Density-matrix bounds for HNSe as Se–N–H bends, (6e, 6o)

The model geometry is Cs, with these bond lengths in Å: N–Se 1.71; N–H 1.03. Angle: H–N–Se 108°. From there the angle Se–N–H is set to θ = 90°, 105°, 120°, 135°, 150°, 165° and 180°. At each point H is the Coulomb Hamiltonian of 6 electrons in the 6 natural orbitals of a ¹A′ CASSCF/cc-pVDZ solution, with 18 inner orbitals (13 a′, 5 a″) kept full. This finite model is defined by its integrals in double precision, and its lower bounds say nothing about the continuum.

Orbitals at 105° (Cs labels; main atomic weights):
1 (a′): mainly s; N 2s 78%, Se 4p 10%
2 (a′): σ(N–H); N 2p 61%, H 1s 27%
3 (a′): σ(N–Se); N 2p 74%, Se 4p 21%
4 (a′): σ*(N–Se); Se 4p 44%, N 2p 31%, non-valence 10%
5 (a′): σ*(N–H); H 1s 52%, N 2p 23%, non-valence 10%
6 (a″): π*(N–Se); N 2p 46%, Se 4p 35%, non-valence 19%

E(θ) is H's lowest singlet eigenvalue, in millihartree (mEh) from −2454.754 hartree. The correlation energy will mean its depth below the restricted Hartree–Fock solution of H that is reached from Φ, the closed-shell determinant of these orbitals with most weight in that state. How do the lower bounds hold up along this path, and do MP2 or coupled cluster fall below them?

Energy bounds are rounded outwards (lower ones down, upper ones up), and MP2, CCSD and CCSD(T) energies towards E. The bounds' gaps, and the percentages that follow, come from the printed numbers.

⟨H⟩ is linear in the one- and two-electron density matrices (the moments), so its minimum under conditions that every state obeys is a lower bound, here certified in interval arithmetic. The minimizing moments are called the optimum. With annihilators a, occupations n = a†a and their total N, ⟨B†B⟩ ≥ 0 for any linear combination B of monomials aa (D), a†a† (Q) or a†a (G). For aaa (T1) or a†aa (T2), the three-electron terms cancel in ⟨B†B + BB†⟩ ≥ 0. The moments are spin-invariant, and obey the sum rules ⟨X(N − 6)⟩ = ⟨XS_z⟩ = 0 for X = 1 or a†a.

Full CI gives the trial state Ψ (¹A′), which is numerically exact, so the gaps below are the lower bounds' own slack.
θ | natural occupations | weight of Φ | correlation energy | E ≤
90° | 1.99 1.97 1.97 0.03 0.02 0.01 | 0.97 | 57.6 | −46.702
105° | 1.99 1.98 1.97 0.02 0.02 0.01 | 0.97 | 56.0 | −56.322
120° | 1.99 1.98 1.97 0.02 0.02 0.01 | 0.97 | 54.9 | −51.961
135° | 1.99 1.98 1.97 0.03 0.02 0.01 | 0.97 | 53.8 | −37.779
150° | 1.99 1.98 1.97 0.03 0.02 0.01 | 0.97 | 52.1 | −18.499
165° | 1.99 1.98 1.98 0.02 0.02 0.01 | 0.97 | 49.1 | −0.143
180° | 1.99 1.98 1.98 0.02 0.02 0.01 | 0.98 | 44.7 | 10.167

Lower bounds, with each gap as a share of the correlation energy:
θ | DQ | DQG | DQG+T1 | DQG+T1+T2
90° | −177.4 (227%) | −49.57 (5.0%) | −47.564 (1.5%) | −46.812 (0.19%)
105° | −180.8 (222%) | −59.11 (5.0%) | −57.129 (1.4%) | −56.416 (0.17%)
120° | −174.3 (223%) | −54.89 (5.3%) | −52.787 (1.5%) | −52.046 (0.15%)
135° | −160.0 (227%) | −40.98 (5.9%) | −38.663 (1.6%) | −37.857 (0.14%)
150° | −140.5 (234%) | −22.04 (6.8%) | −19.474 (1.9%) | −18.570 (0.14%)
165° | −119.8 (244%) | −4.10 (8.1%) | −1.146 (2.0%) | −0.207 (0.13%)
180° | −100.8 (248%) | 6.30 (8.7%) | 9.319 (1.9%) | 10.105 (0.14%)
mean seconds | 0.06 | 0.1 | 0.2 | 1.1

Next is the DQG optimum, uncertified. An eigenvalue is the least value of a condition's mean square over B with coefficients of norm 1 (– if above −10⁻⁵).
θ | DQG gap | largest difference from Ψ's occupations | T1 eigenvalue | T2 eigenvalue | gap closed by T1
90° | 2.868 | 0.0025 | −0.0026 | −0.0039 | 70%
105° | 2.788 | 0.0028 | −0.0026 | −0.0037 | 71%
120° | 2.929 | 0.0030 | −0.0030 | −0.0041 | 72%
135° | 3.201 | 0.0032 | −0.0031 | −0.0046 | 72%
150° | 3.541 | 0.0032 | −0.0032 | −0.0052 | 72%
165° | 3.957 | 0.0032 | −0.0034 | −0.0053 | 75%
180° | 3.867 | 0.0028 | −0.0029 | −0.0056 | 78%

At 105°, Ψ has the leading weights |222000⟩ 0.969, |202020⟩ 0.0042, |220200⟩ 0.0035 (digits are occupations of that point's natural orbitals, in order). The DQG optimum violates T2, for example on orbitals 2 [σ(N–H)], 4 [σ*(N–Se)], 5 [σ*(N–H)] and 6 [π*(N–Se)]. Take B₁ = a†₄↓a₆↑a₂↑, B₂ = a†₆↓a₄↑a₂↑ and B₃ = a†₆↓a₅↑a₂↑ (braces are anticommutators).
rounded mean of | Ψ | DQG
{B₁†, B₁} = n₂↑(1−n₄↓)n₆↑ + (1−n₂↑)n₄↓(1−n₆↑) = n₄↓ − n₂↑n₄↓ + n₂↑n₆↑ − n₄↓n₆↑ | 0.0110 | 0.0111
{B₂†, B₂} = n₂↑n₄↑(1−n₆↓) + (1−n₂↑)(1−n₄↑)n₆↓ | 0.0071 | 0.0063
{B₃†, B₃} = n₂↑n₅↑(1−n₆↓) + (1−n₂↑)(1−n₅↑)n₆↓ | 0.0045 | 0.0043
{B₁†, B₂} = −[n₂↑ + (1−n₂↑)]a†₆↑a†₆↓a₄↓a₄↑ = −a†₆↑a†₆↓a₄↓a₄↑ | −0.0025 | −0.0042
{B₁†, B₃} = [n₂↑ + (1−n₂↑)]a†₆↑a†₆↓a₅↑a₄↓ = a†₆↑a†₆↓a₅↑a₄↓ | −0.0004 | −0.0004
{B₂†, B₃} = [n₂↑(1−n₆↓) − (1−n₂↑)n₆↓]a†₄↑a₅↑ = (n₂↑ − n₆↓)a†₄↑a₅↑ | −0.0040 | −0.0054
For B = B₁ + 2B₂ + 2B₃, the last column gives ⟨B†B + BB†⟩ = 0.0111 + 4×0.0063 + 4×0.0043 − 4×0.0042 − 4×0.0004 − 8×0.0054 = −0.0081, against 0.0138 in Ψ. Alone, this 3×3 block gives E ≥ −59.07, closing 1.4% of the gap.

That optimum also violates T1, for example on orbitals 1 [mainly s], 2 [σ(N–H)], 3 [σ(N–Se)] and 5 [σ*(N–H)]. Take B₁ = a₅↑a₃↑a₁↑ and B₂ = a₅↑a₃↑a₂↑.
rounded mean of | Ψ | DQG
{B₁†, B₁} = n₁↑n₃↑n₅↑ + (1−n₁↑)(1−n₃↑)(1−n₅↑) = 1 − n₁↑ − n₃↑ − n₅↑ + n₁↑n₃↑ + n₁↑n₅↑ + n₃↑n₅↑ | 0.00654 | 0.00658
{B₂†, B₂} = n₂↑n₃↑n₅↑ + (1−n₂↑)(1−n₃↑)(1−n₅↑) | 0.00091 | 0.00048
{B₁†, B₂} = [n₃↑n₅↑ − (1−n₃↑)(1−n₅↑)]a†₁↑a₂↑ = −(1 − n₃↑ − n₅↑)a†₁↑a₂↑ | −0.00208 | −0.00256
In the last column the cross term's size exceeds the Cauchy–Schwarz limit √(0.00658×0.00048) = 0.00178. For B = B₁ + 2B₂, ⟨B†B + BB†⟩ = 0.00658 + 4×0.00048 − 4×0.00256 = −0.00174, against 0.00186 in Ψ. Alone, this 2×2 block gives E ≥ −59.09, closing 0.7% of the gap.

At 165°, where the DQG gap is largest in mEh, Ψ has the leading weights |222000⟩ 0.975, |211110⟩ 0.0067, |220200⟩ 0.0063. The DQG optimum violates T1, for example on orbitals 2 [σ(N–Se, N–H)], 3 [on N] and 4, 5 [σ*(N–Se, N–H)]. Take B₁ = a₅↑a₃↓a₃↑ and B₂ = a₄↓a₃↑a₂↑.
rounded mean of | Ψ | DQG
{B₁†, B₁} = n₃↑n₃↓n₅↑ + (1−n₃↑)(1−n₃↓)(1−n₅↑) = 1 − n₃↑ − n₃↓ − n₅↑ + n₃↑n₃↓ + n₃↑n₅↑ + n₃↓n₅↑ | 0.0111 | 0.0130
{B₂†, B₂} = n₂↑n₃↑n₄↓ + (1−n₂↑)(1−n₃↑)(1−n₄↓) | 0.0018 | 0.0005
{B₁†, B₂} = −[n₃↑ + (1−n₃↑)]a†₃↓a†₅↑a₄↓a₂↑ = −a†₃↓a†₅↑a₄↓a₂↑ | −0.0039 | −0.0049
In the last column the cross term's size exceeds the Cauchy–Schwarz limit √(0.0130×0.0005) = 0.0025. For B = B₁ + 2B₂, ⟨B†B + BB†⟩ = 0.0130 + 4×0.0005 − 4×0.0049 = −0.0046, against 0.0027 in Ψ. Alone, this 2×2 block gives E ≥ −3.96, closing 3.5% of the gap.

That optimum also violates T2, for example on orbitals 2 [σ(N–Se, N–H)], 3 [on N] and 4, 5 [σ*(N–Se, N–H)]. Take B₁ = a†₃↑a₅↑a₂↑ and B₂ = a†₂↓a₄↓a₂↑.
rounded mean of | Ψ | DQG
{B₁†, B₁} = n₂↑(1−n₃↑)n₅↑ + (1−n₂↑)n₃↑(1−n₅↑) = n₃↑ − n₂↑n₃↑ + n₂↑n₅↑ − n₃↑n₅↑ | 0.0027 | 0.0008
{B₂†, B₂} = n₂↑(1−n₂↓)n₄↓ + (1−n₂↑)n₂↓(1−n₄↓) | 0.0027 | 0.0006
{B₁†, B₂} = −[n₂↑ + (1−n₂↑)]a†₂↓a†₅↑a₄↓a₃↑ = −a†₂↓a†₅↑a₄↓a₃↑ | 0.0013 | 0.0020
In the last column the cross term's size exceeds the Cauchy–Schwarz limit √(0.0008×0.0006) = 0.0007. For B = B₁ − B₂, ⟨B†B + BB†⟩ = 0.0008 + 0.0006 − 2×0.0020 = −0.0026, against 0.0028 in Ψ. Alone, this 2×2 block gives E ≥ −4.00, closing 2.5% of the gap.

At 180°, Ψ has the leading weights |222000⟩ 0.979, |211110⟩ 0.0047, |220200⟩ 0.0045. The DQG optimum violates T2, for example on orbitals 2 [σ(N–H)], 3 [on N], 4 [partly outer] and 5 [σ*(N–Se, N–H)]. Take B₁ = a†₃↓a₃↑a₂↑ and B₂ = a†₅↓a₄↑a₃↑.
rounded mean of | Ψ | DQG
{B₁†, B₁} = n₂↑n₃↑(1−n₃↓) + (1−n₂↑)(1−n₃↑)n₃↓ = n₃↓ + n₂↑n₃↑ − n₂↑n₃↓ − n₃↑n₃↓ | 0.0021 | 0.0023
{B₂†, B₂} = n₃↑n₄↑(1−n₅↓) + (1−n₃↑)(1−n₄↑)n₅↓ | 0.0021 | 0.0007
{B₁†, B₂} = −[n₃↑ + (1−n₃↑)]a†₂↑a†₅↓a₄↑a₃↓ = −a†₂↑a†₅↓a₄↑a₃↓ | −0.0015 | −0.0022
In the last column the cross term's size exceeds the Cauchy–Schwarz limit √(0.0023×0.0007) = 0.0013. For B = B₁ + B₂, ⟨B†B + BB†⟩ = 0.0023 + 0.0007 − 2×0.0022 = −0.0014, against 0.0012 in Ψ. Alone, this 2×2 block, the better of two tried, gives E ≥ 6.37, closing 1.8% of the gap.

MP2, CCSD (iterated from the CISD amplitudes) and CCSD(T) are floating-point values for the same H, on the restricted Hartree–Fock solution that Φ relaxes to.
θ | HOMO–LUMO gap (hartree) | MP2 | CCSD | CCSD(T)
90° | 0.95 | −32.4 | −46.537 | −46.610
105° | 0.94 | −42.0 | −56.176 | −56.241
120° | 0.92 | −37.7 | −51.828 | −51.886
135° | 0.90 | −23.7 | −37.652 | −37.706
150° | 0.89 | −5.0 | −18.374 | −18.426
165° | 0.89 | 12.1 | −0.021 | −0.072
180° | 0.91 | 20.5 | 10.268 | 10.227
All the values shown lie above the upper bounds, and so above E.

One point's lower bound and another's upper bound enclose E(180°) − E(105°), which the trial energies put at 66.489.
conditions | at least | at most | width over that
DQG | 6.30 − (−56.322) = 62.622 | 10.167 − (−59.11) = 69.277 | 10%
DQG+T1 | 9.319 − (−56.322) = 65.641 | 10.167 − (−57.129) = 67.296 | 2.5%
DQG+T1+T2 | 10.105 − (−56.322) = 66.427 | 10.167 − (−56.416) = 66.583 | 0.23%
DQG proves that 105° is the lowest of these points in this orbital space, whereas DQ cannot rule out 90°, 120°, 135°, 150°, 165° or 180°.